Anticommutation bounds for the Kitaev–Ising model on a trivalent cage of 6 quadrilaterals, 1 pentagon, 2 hexagons and 1 heptagon

With Pauli matrices X, Y, Z on 16 sites, H is the sum of
ZᵢZⱼ − 3XᵢXⱼ on i–j = 1–4, 2–3, 5–16, 6–7, 8–9, 10–11, 12–13, 14–15
ZᵢZⱼ − 3YᵢYⱼ on i–j = 1–15, 2–14, 3–4, 5–6, 7–8, 9–10, 11–12, 13–16
−2ZᵢZⱼ on i–j = 1–2, 3–10, 4–5, 6–9, 7–12, 8–11, 13–14, 15–16
Bound its lowest eigenvalue E₀.

Bounds, including those on the stars' eigenvalues, are rounded outwards (lower ones down, upper ones up). Percentages come from the printed bounds.

The 40 terms alone give E₀ ≥ −16×1 − 16×3 − 8×2 = −80. If strings P anticommute in pairs, (Σ cP)² = Σ c². Split H into such groups, and add up their minima:
  −3X₁X₄ − 3Y₁Y₁₅ − 2Z₁Z₂ ≥ −√22
  −3X₂X₃ − 3Y₃Y₄ − 2Z₃Z₁₀ ≥ −√22
  −3X₅X₁₆ − 3Y₅Y₆ − 2Z₄Z₅ ≥ −√22
  −3X₆X₇ − 3Y₇Y₈ − 2Z₇Z₁₂ ≥ −√22
  −3X₈X₉ − 3Y₉Y₁₀ − 2Z₆Z₉ ≥ −√22
  −3X₁₀X₁₁ − 3Y₁₁Y₁₂ − 2Z₈Z₁₁ ≥ −√22
  −3X₁₂X₁₃ + Z₁₃Z₁₆ ≥ −√10
  −3X₁₄X₁₅ − 3Y₂Y₁₄ − 2Z₁₃Z₁₄ ≥ −√22
  −3Y₁₃Y₁₆ − 2Z₁₅Z₁₆ ≥ −√13
  the 15 terms left, one by one, ≥ −15
So E₀ ≥ −15×1 − 7×√22 − √10 − √13 ≥ −54.601.

Halving some terms between two groups does better:
  Z₁Z₄ − 1.5Y₃Y₄ ≥ −√3.25
  −1.5X₁X₄ + Z₁Z₁₅ ≥ −√3.25
  −1.5X₁X₄ − 1.5Y₁Y₁₅ − 2Z₁Z₂ ≥ −√8.5
  Z₂Z₃ − 1.5Y₃Y₄ ≥ −√3.25
  −1.5X₂X₃ + Z₂Z₁₄ ≥ −√3.25
  −1.5X₂X₃ + Z₃Z₄ ≥ −√3.25
  Z₅Z₁₆ − 1.5Y₁₃Y₁₆ ≥ −√3.25
  −1.5X₅X₁₆ + Z₅Z₆ ≥ −√3.25
  −1.5X₅X₁₆ − 1.5Y₅Y₆ − 2Z₄Z₅ ≥ −√8.5
  Z₆Z₇ − 1.5Y₅Y₆ ≥ −√3.25
  −1.5X₆X₇ + Z₇Z₈ ≥ −√3.25
  −1.5X₆X₇ − 1.5Y₇Y₈ − 2Z₇Z₁₂ ≥ −√8.5
  Z₈Z₉ − 1.5Y₇Y₈ ≥ −√3.25
  −1.5X₈X₉ + Z₉Z₁₀ ≥ −√3.25
  −1.5X₈X₉ − 1.5Y₉Y₁₀ − 2Z₆Z₉ ≥ −√8.5
  Z₁₀Z₁₁ − 1.5Y₁₁Y₁₂ ≥ −√3.25
  −1.5X₁₀X₁₁ − 1.5Y₉Y₁₀ − 2Z₃Z₁₀ ≥ −√8.5
  −1.5X₁₀X₁₁ − 1.5Y₁₁Y₁₂ − 2Z₈Z₁₁ ≥ −√8.5
  Z₁₂Z₁₃ − 1.5Y₁₃Y₁₆ ≥ −√3.25
  −1.5X₁₂X₁₃ + Z₁₁Z₁₂ ≥ −√3.25
  −1.5X₁₂X₁₃ + Z₁₃Z₁₆ ≥ −√3.25
  Z₁₄Z₁₅ − 1.5Y₂Y₁₄ ≥ −√3.25
  −1.5X₁₄X₁₅ − 1.5Y₁Y₁₅ − 2Z₁₅Z₁₆ ≥ −√8.5
  −1.5X₁₄X₁₅ − 1.5Y₂Y₁₄ − 2Z₁₃Z₁₄ ≥ −√8.5
So E₀ ≥ −16×√3.25 − 8×√8.5 ≥ −52.169.

Or split H into stars, each with half of each of one site's bonds. Their lowest eigenvalues are at least −3.099 for {1…16}, so E₀ ≥ −49.584.

From above, take a stabilizer state with Y₁Y₁₅ = Y₂Y₁₄ = Y₃Y₄ = Y₅Y₆ = Y₇Y₈ = Y₉Y₁₀ = Y₁₁Y₁₂ = Y₁₃Y₁₆ = +1 and Z₁Z₁₅ = Z₂Z₁₄ = Z₃Z₄ = Z₅Z₆ = Z₇Z₈ = Z₉Z₁₀ = Z₁₁Z₁₂ = Z₁₃Z₁₆ = −1. The other 24 terms average 0, as each anticommutes with one of these (Z₁Z₄ with Y₁Y₁₅, X₁X₄ with Z₁Z₁₅, Z₂Z₃ with Y₂Y₁₄, X₂X₃ with Z₂Z₁₄, Z₅Z₁₆ with Y₅Y₆, X₅X₁₆ with Z₅Z₆, Z₆Z₇ with Y₅Y₆, X₆X₇ with Z₅Z₆, …). So E₀ ≤ −8×3 − 8×1 = −32.

A Lanczos vector on 65,536 states certifies E₀ ≤ −41.16012. Relative to that upper bound, the groups are 27% off, the stars 20% and the stabilizer state 22%. A moment bound minimizes ⟨H⟩ requiring only ⟨O†O⟩ ≥ 0, for O in the span of 1 and:
  the 48 single Paulis (240 moments after symmetry): E₀ ≥ −73.955, 80% off
  the 40 terms, knowing only which anticommute (Lovász): E₀ ≥ −50.067, 22% off
  the terms, with their true products (722 moments, 0.2 s): E₀ ≥ −47.608, 16% off
  + all strings on a site or bond (3238 moments, 9 s): E₀ ≥ −44.113, 7.2% off

Uncertified means of each type of term:
term | Lovász | last relaxation | a ground state
ZZ on 1–4, 2–3, 5–16, … | −0.801 | −0.495 | −0.354
XX | 0.599 | 0.586 | 0.531
ZZ on 1–15, 2–14, 3–4, … | −0.801 | −0.554 | −0.607
YY | 0.599 | 0.607 | 0.642
ZZ on 1–2, 3–10, 4–5, … | 0.532 | 0.443 | 0.333